Anticommutation bounds for the XY model in a field on a vertex-sharing pair of tetrahedra

With Pauli matrices X, Y, Z on 7 sites, H is the sum of
4XᵢXⱼ + 2YᵢYⱼ on i–j = 1–2, 1–3, 1–4, 2–3, 2–4, 3–4, 4–5, 4–6, 4–7, 5–6, 5–7, 6–7
−Zᵢ on every site
Bound its lowest eigenvalue E₀.

Bounds, including those on the stars' eigenvalues, are rounded outwards (lower ones down, upper ones up). Percentages come from the printed bounds.

The 31 terms alone give E₀ ≥ −12×4 − 12×2 − 7×1 = −79. If strings P anticommute in pairs, (Σ cP)² = Σ c². Split H into such groups, and add up their minima:
  4X₁X₂ + 2Y₂Y₄ ≥ −√20
  2Y₁Y₂ + 4X₂X₃ − Z₂ ≥ −√21
  4X₁X₃ + 2Y₃Y₄ − Z₃ ≥ −√21
  2Y₁Y₃ + 4X₁X₄ − Z₁ ≥ −√21
  2Y₁Y₄ + 4X₄X₆ ≥ −√20
  2Y₂Y₃ + 4X₂X₄ ≥ −√20
  4X₃X₄ + 2Y₄Y₅ − Z₄ ≥ −√21
  4X₄X₅ + 2Y₅Y₆ ≥ −√20
  2Y₄Y₆ + 4X₆X₇ − Z₆ ≥ −√21
  4X₄X₇ + 2Y₆Y₇ − Z₇ ≥ −√21
  2Y₄Y₇ + 4X₅X₇ ≥ −√20
  4X₅X₆ + 2Y₅Y₇ − Z₅ ≥ −√21
So E₀ ≥ −5×√20 − 7×√21 ≥ −54.439.

Halving some terms between two groups does better:
  4X₁X₂ + 2Y₁Y₄ − 0.5Z₁ ≥ −4.5
  2Y₁Y₂ + 4X₂X₄ − 0.5Z₂ ≥ −4.5
  4X₁X₃ + 2Y₃Y₄ − 0.5Z₃ ≥ −4.5
  2Y₁Y₃ + 4X₁X₄ − 0.5Z₁ ≥ −4.5
  4X₂X₃ + 2Y₂Y₄ − 0.5Z₂ ≥ −4.5
  2Y₂Y₃ + 4X₃X₄ − 0.5Z₃ ≥ −4.5
  4X₄X₅ + 2Y₄Y₆ − 0.5Z₄ ≥ −4.5
  2Y₄Y₅ + 4X₅X₇ − 0.5Z₅ ≥ −4.5
  4X₄X₆ + 2Y₄Y₇ − 0.5Z₄ ≥ −4.5
  4X₄X₇ + 2Y₆Y₇ − Z₇ ≥ −√21
  4X₅X₆ + 2Y₅Y₇ − 0.5Z₅ ≥ −4.5
  2Y₅Y₆ + 4X₆X₇ − Z₆ ≥ −√21
So E₀ ≥ −10×4.5 − 2×√21 ≥ −54.166.

Or split H into stars, each with the field on a site and half of each of its bonds. Their lowest eigenvalues are at least −6.541 for {1,2,3,5,6,7} and −12.358 for {4}, so E₀ ≥ −51.604.

From above, take a stabilizer state with X₁X₃ = Y₁Y₃ = X₂X₄ = X₄X₆ = X₅X₇ = Y₅Y₇ = −1. The other 25 terms average 0, as each anticommutes with one of these (X₁X₂ with Y₁Y₃, Y₁Y₂ with X₁X₃, X₁X₄ with Y₁Y₃, Y₁Y₄ with X₁X₃, X₂X₃ with Y₁Y₃, Y₂Y₃ with X₁X₃, Y₂Y₄ with X₄X₆, X₃X₄ with Y₁Y₃, …). So E₀ ≤ −4×4 − 2×2 = −20.

Diagonalization certifies −21.80345 ≤ E₀ ≤ −21.80344. Relative to that upper bound, the groups are 148% off, the stars 137% and the stabilizer state 8.3%. A moment bound minimizes ⟨H⟩ requiring only ⟨O†O⟩ ≥ 0, for O in the span of 1 and:
  the 21 single Paulis (11 moments after symmetry): E₀ ≥ −24.001, 10% off
  the 31 terms, knowing only which anticommute (Lovász): E₀ ≥ −54.121, 148% off
  the terms, with their true products (32 moments): E₀ ≥ −23.211, 6.5% off
  + all strings on a site or bond (62 moments, 0.1 s): E₀ ≥ −21.80345, <0.001% off
  + products of touching terms (80 moments, 0.6 s): E₀ ≥ −21.80345, <0.001% off
  + products of any two terms (175 moments, 11 s): E₀ ≥ −21.80345, <0.001% off

Uncertified means of each type of term:
term | Lovász | last relaxation | a ground state
XX | −0.887 | −0.308 | −0.308
YY | −0.443 | −0.255 | −0.255
Z | 0.129 | 0.128 | 0.129